Partition function of an Ising spin glass on a 3×4 grid with both diagonals

Spins σ = ±1 on sites a to l have H = −ΣJσσ′ over 29 bonds.
J = 1: ab, ae, af, bc, be, cd, cf, ch, dg, dh, ef, fi, fj, fk, gh, gj, gl, hk, hl, ij, jk, kl
J = −1: bf, bg, cg, ei, ej, fg, gk
Bound ln Z at kT = 1.

Bounds are rounded outwards (lower ones down, upper ones up), and the gaps between them come from the printed numbers.

As a trial state, keep only the tree ab, be, bg, ch, dh, ei, fj, fk, hk, ij, kl. Correlations multiply along it, with t = tanh(1) = 0.7616, so the other bonds' J⟨σσ⟩ are: ae via b, t²; af via beij, −t⁵; bc via eijfkh, −t⁷; bf via eij, t⁴; cd via h, t²; cf via hk, t³; cg via hkfjieb, −t⁸; dg via hkfjieb, t⁸; ef via ij, −t³; ej via i, t²; fg via jieb, −t⁵; fi via j, t²; gh via beijfk, t⁷; gj via bei, t⁴; gk via beijf, −t⁶; gl via beijfk, t⁷; hl via k, t²; jk via f, t². Gibbs–Bogoliubov adds (6t² + 2t⁴ − 2t⁵ − t⁶ + t⁷)/T to 12 ln 2 + 11 ln cosh(1), so ln Z ≥ 16.683. Retuning the tree's correlations gives 18.075, with hk moving most, to 0.995.

If a random tree contains each bond with probability ρ, then H is the mean of tree models with couplings J/ρ, and convexity bounds ln Z from above. With the three trees
ab, be, bg, cd, cf, ef, fk, gj, hk, ij, kl
ae, bc, cg, dg, ei, ej, fg, gh, hk, hl, jk
af, bf, ch, dh, ej, fi, fj, gh, gj, gk, gl
equally likely, ln Z ≤ 12 ln 2 + (25/3) ln cosh(3) + (8/3) ln cosh(3/2) ≤ 29.844. Over all 1,612,127 spanning trees, ρ is the effective resistance: 63/233 on fg; about 0.30 on bf, cg, fj, gk, ef, gh; about 0.34 on bg, cf, fk, gj; about 0.37 on be, ch, ej, hk; about 0.39 on bc, jk; about 0.43 on af, dg, fi, gl; about 0.45 on ab, cd, ij, kl, ae, dh, ei, hl. The unrounded values give 29.768.

Any n sites can hold Σρ ≤ n − 1, and within that limit the best ρ evens out |J|/ρ. The densest part is the whole graph, with Σ|J| = 29 for eleven tree bonds. So ln Z ≤ 12 ln 2 + 11 ln cosh(29/11) ≤ 29.750, whatever the signs.

Splitting Z by the relative signs of some spins merges them into one, which feels the sum of their fields. Each line bounds one branch's ln Z with its own best ρ, after any constant ΣJσσ′/T among the merged spins.
g = k: field −b − c + d + 2h + 2j + 2l; −1 + 11 ln 2 + 10 ln cosh(13/5) ≤ 25.7482
g = −k: field −b − c + d − 2f; 1 + 11 ln 2 + 7 ln cosh(17/7) + 2 ln cosh(2) + ln cosh(1) ≤ 23.9106
g = k = c: field 2d + f + 3h + 2j + 2l; −2 + 10 ln 2 + 3 ln cosh(3) + 6 ln cosh(7/3) ≤ 21.7568
g = k = −c: field −2b − f + h + 2j + 2l; 10 ln 2 + 6 ln cosh(8/3) + 2 ln cosh(2) + ln cosh(1) ≤ 21.8853
g = −k = c: field 2d − f + h; 10 ln 2 + 5 ln cosh(11/5) + 2 ln cosh(2) + 2 ln cosh(1) ≤ 18.0444
g = −k = −c: field −2b − 3f − h; 2 + 10 ln 2 + 2 ln cosh(3) + 4 ln cosh(5/2) + 3 ln cosh(1) ≤ 22.1058
g = k = c = f: field a − b + 2d + e + 3h + i + 3j + 2l; −1 + 9 ln 2 + 4 ln cosh(3) + 4 ln cosh(5/2) ≤ 21.730
g = k = c = −f: field −a + b + 2d − e + 3h − i + j + 2l; −3 + 9 ln 2 + 3 ln cosh(3) + 5 ln cosh(11/5) ≤ 17.762
g = k = −c = f: field a − 3b + e + h + i + 3j + 2l; −1 + 9 ln 2 + 5 ln cosh(3) + 2 ln cosh(2) + ln cosh(1) ≤ 19.869
g = k = −c = −f: field −a − b − e + h − i + j + 2l; 1 + 9 ln 2 + 5 ln cosh(11/5) + 2 ln cosh(2) + ln cosh(1) ≤ 17.918
g = −k = c = f: field a − b + 2d + e + h + i + j; −1 + 9 ln 2 + 5 ln cosh(11/5) + 2 ln cosh(2) + ln cosh(1) ≤ 15.918
g = −k = c = −f: field −a + b + 2d − e + h − i − j; 1 + 9 ln 2 + 5 ln cosh(11/5) + 2 ln cosh(2) + ln cosh(1) ≤ 17.918
g = −k = −c = f: field a − 3b + e − h + i + j; −1 + 9 ln 2 + ln cosh(3) + 4 ln cosh(5/2) + 3 ln cosh(1) ≤ 16.104
g = −k = −c = −f: field −a − b − e − h − i − j; 5 + 9 ln 2 + 5 ln cosh(11/5) + 3 ln cosh(1) ≤ 20.135
The table sums Z over these branches and those of further splits, giving each its own retuned tree for the lower bound. The spins are picked greedily for the upper bound, in an untimed search. Gaps are relative to ln Z − 12 ln 2, which by enumeration is 10.206.
spins merged | ln Z ≥ | ln Z ≤ | gap | time
gk | 18.294 | 25.896 | 74% | 0.1 s
gkc | 18.434 | 23.032 | 45% | 0.2 s
gkcf | 18.459 | 22.087 | 36% | 0.3 s
gkcfe | 18.523 | 18.541 | 0.18% | 0.4 s
gkcfea | 18.523 | 18.529 | 0.059% | 0.7 s
gkcfeah | 18.524 | 18.525 | 0.0098% | 0.6 s
gkcfeahi | 18.524 | 18.525 | 0.0098% | 0.2 s

Of 24 rings of 3 bonds, 12 are frustrated; of 48 rings of 4 bonds, 26 are frustrated. Enumeration gives the levels −17 (×2), −15 (×12), −13 (×38), −11 (×84), … and ln Z = 18.524. Bethe's choice ρ = 1 gives 20.897, which the bounds already show to be too high. At other temperatures, without branching, ln Z is bounded as follows.
T | tree ≥ | exact | reweighted ≤
4 | 8.79 | 9.20 | 10.56
2 | 10.81 | 11.58 | 15.96
1/2 | 34.75 | 34.80 | 58.70
1/4 | 68.69 | 68.70 | 116.70